Handy–Bessis bounds for a linear rotor in the potential 20 cos θ + 40 cos²θ, with M = 1

A linear rigid rotor at an angle θ to a field has H = J² + V, with V = 20 cos θ + 40 cos²θ, in units of its rotational constant. Its angular momentum about the field is M = 1, and J is not truncated. Bound the lowest level of this sector, E₀.

Bounds, including derived ones, are rounded outwards (lower ones down, upper ones up). Widths and widening factors come from the printed numbers.

Let z = cos θ, with a prime for d/dz. The lowest state has no node, so μₜ = ∫zᵗ Gψ dz, with G = (1 − z²)^(1/2), are the moments of a positive measure. For a test function Gh, (H − E)Gh = GR with
  R = (z² − 1)h″ + 4zh′ + (40z² + 20z + 2 − E)h.
At E = E₀, ∫GRψ dz = 0. Taking h = zᵗ gives
  40μₜ₊₂ + 20μₜ₊₁ + [(t + 1)(t + 2) − E]μₜ − t(t − 1)μₜ₋₂ = 0
With μ₀ = 1, in terms of E and μ₁,
  μ₂ = −0.05 + 0.025E − 0.5μ₁
  μ₃ = (2 − E + 8μ₁ + 2Eμ₁)/80
  μ₄ = (84 − 4E + E² + 160μ₁ − 40Eμ₁)/1600
  μ₅ = (−62 + 13E − E² + 80μ₁ + 4Eμ₁ + E²μ₁)/1600
  μ₆ = (−2240 + 424E − 14E² + E³ − 16000μ₁ + 1280Eμ₁ − 60E²μ₁)/64000

Their Hankel matrix must be positive, also when weighted by 1 − z². For instance,
  μ₂ − μ₁² = −0.05 + 0.025E − 0.5μ₁ − μ₁² ≥ 0
  μ₂μ₄ − μ₃² = (−208 + 132E − 16E² + E³ − 2320μ₁ + 400Eμ₁ − 20E²μ₁ − 3840μ₁² + 480Eμ₁² − 40E²μ₁²)/64000 ≥ 0
Where that fails, some h has R > 0, which the integral above forbids at E₀. At E = 0.3,
  h = −z² − 3z + 4.5
  h′ = −2z − 3
  h″ = −2
  R = −40z⁴ − 140z³ + 108.3z² + 72.9z + 9.65
R is positive for −1 < z < 1, with minimum 0.19 at z ≈ −0.237. As h > 0 too, the local energy E + R/h exceeds E, and E₀ > 0.3 (Barta).
At E = 3.8,
  h = z⁶ − 100z⁵ + 30z⁴ + 200z³ − 80z² − 120z + 77
  h′ = 6z⁵ − 500z⁴ + 120z³ + 600z² − 160z − 120
  h″ = 30z⁴ − 2000z³ + 360z² + 1200z − 160
  R = 40z⁸ − 3980z⁷ − 747.8z⁶ + 4780z⁵ + 1556z⁴ − 1160z³ − 336z² + 76z + 21.4
R is positive for −1 < z < 1, with minimum 0.75 at z ≈ −0.275. Also h > 0, so E₀ > 3.8.
At E = 6,
  h = −z⁴ − 500z³ + 400z² + 500z − 270
  h′ = −4z³ − 1500z² + 800z + 500
  h″ = −12z² − 3000z + 800
  R = −40z⁶ − 20020z⁵ + 5976z⁴ + 21000z³ + 1612z² − 2400z + 280
R is positive for −1 < z < 1, with minimum 24 at z ≈ 0.170. Here h changes sign at z ≈ −0.922 and 0.467. Kept only where h < 0, so that hR < 0, the test function is a trial state of energy below E, so E₀ < 6.
At E = 4.25,
  h = z⁶ + 10z⁵ − z⁴ − 18z³ + 7.2z² + 10.72z − 6.62
  h′ = 6z⁵ + 50z⁴ − 4z³ − 54z² + 14.4z + 10.72
  h″ = 30z⁴ + 200z³ − 12z² − 108z + 14.4
  R = 40z⁸ + 420z⁷ + 211.75z⁶ − 362.5z⁵ − 127.75z⁴ + 89.3z³ + 17.4z² − 5.64z + 0.495
R is positive for −1 < z < 1, with minimum 0.021 at z ≈ −0.489. Here h changes sign at z ≈ 0.733, so E₀ < 4.25.
The table has the best bounds found as more moments are used, each with an exactly checked h. Diagonalization guides the search for E. The interval's width is relative to the first excitation energy in this sector, E₁ − E₀ ≈ 11.6.

moments up to | matrix size | E₀ | width | seconds
z² | 2 | [−0.6, 62.4] | 5.4 | 0.04
z⁴ | 3 | [0.6, 11.9] | 0.97 | 0.04
z⁶ | 4 | [3.2, 5.6] | 0.21 | 0.05
z⁸ | 5 | [3.85, 4.19] | 0.029 | 0.05
z¹⁰ | 6 | [4.009, 4.041] | 0.0028 | 0.06
z¹² | 7 | [4.0241, 4.0261] | 1.7×10⁻⁴ | 0.06
z¹⁴ | 8 | [4.025024, 4.025111] | 7.5×10⁻⁶ | 0.07
z¹⁶ | 9 | [4.0250686, 4.0250715] | 2.5×10⁻⁷ | 0.09

With moments up to z⁸: leaving out the matrix weighted by 1 − z² widens the interval to [3.81, 4.23], by a factor of 1.2.

Let E* be the lowest level for M = 2. With test functions (1 − z²) h,
  R = (z² − 1)h″ + 6zh′ + (40z² + 20z + 6 − E)h
  40μₜ₊₂ + 20μₜ₊₁ + [(t + 2)(t + 3) − E]μₜ − t(t − 1)μₜ₋₂ = 0
  μ₂ = −0.15 + 0.025E − 0.5μ₁
  μ₃ = (6 − E − 4μ₁ + 2Eμ₁)/80
  μ₄ = (140 − 16E + E² + 440μ₁ − 40Eμ₁)/1600
At E = 7,
  h = z⁴ + 2z³ − 0.8z² − 1.46z + 1.06
  h′ = 4z³ + 6z² − 1.6z − 1.46
  h″ = 12z² + 12z − 1.6
  R = 40z⁶ + 100z⁵ + 43z⁴ − 28.4z³ − 9.2z² + 1.9z + 0.54
R is positive for −1 < z < 1, with minimum 0.013 at z ≈ −0.257. Also h > 0, so E* > 7.
At E = 7.77,
  h = z⁶ + 40z⁵ − 2z⁴ − 85z³ + 34z² + 59.2z − 38.9
  h′ = 6z⁵ + 200z⁴ − 8z³ − 255z² + 68z + 59.2
  h″ = 30z⁴ + 800z³ − 24z² − 510z + 68
  R = 40z⁸ + 1620z⁷ + 784.23z⁶ − 1510.8z⁵ − 438.46z⁴ + 358.45z³ + 67.82z² − 17.584z + 0.853
R is positive for −1 < z < 1, with minimum 0.039 at z ≈ 0.0840. Here h changes sign at z ≈ 0.824, so E* < 7.77.
Moments up to z¹⁶ put E* in [7.6518101, 7.6518109], and E* − E₀ in [3.6267386, 3.6267423].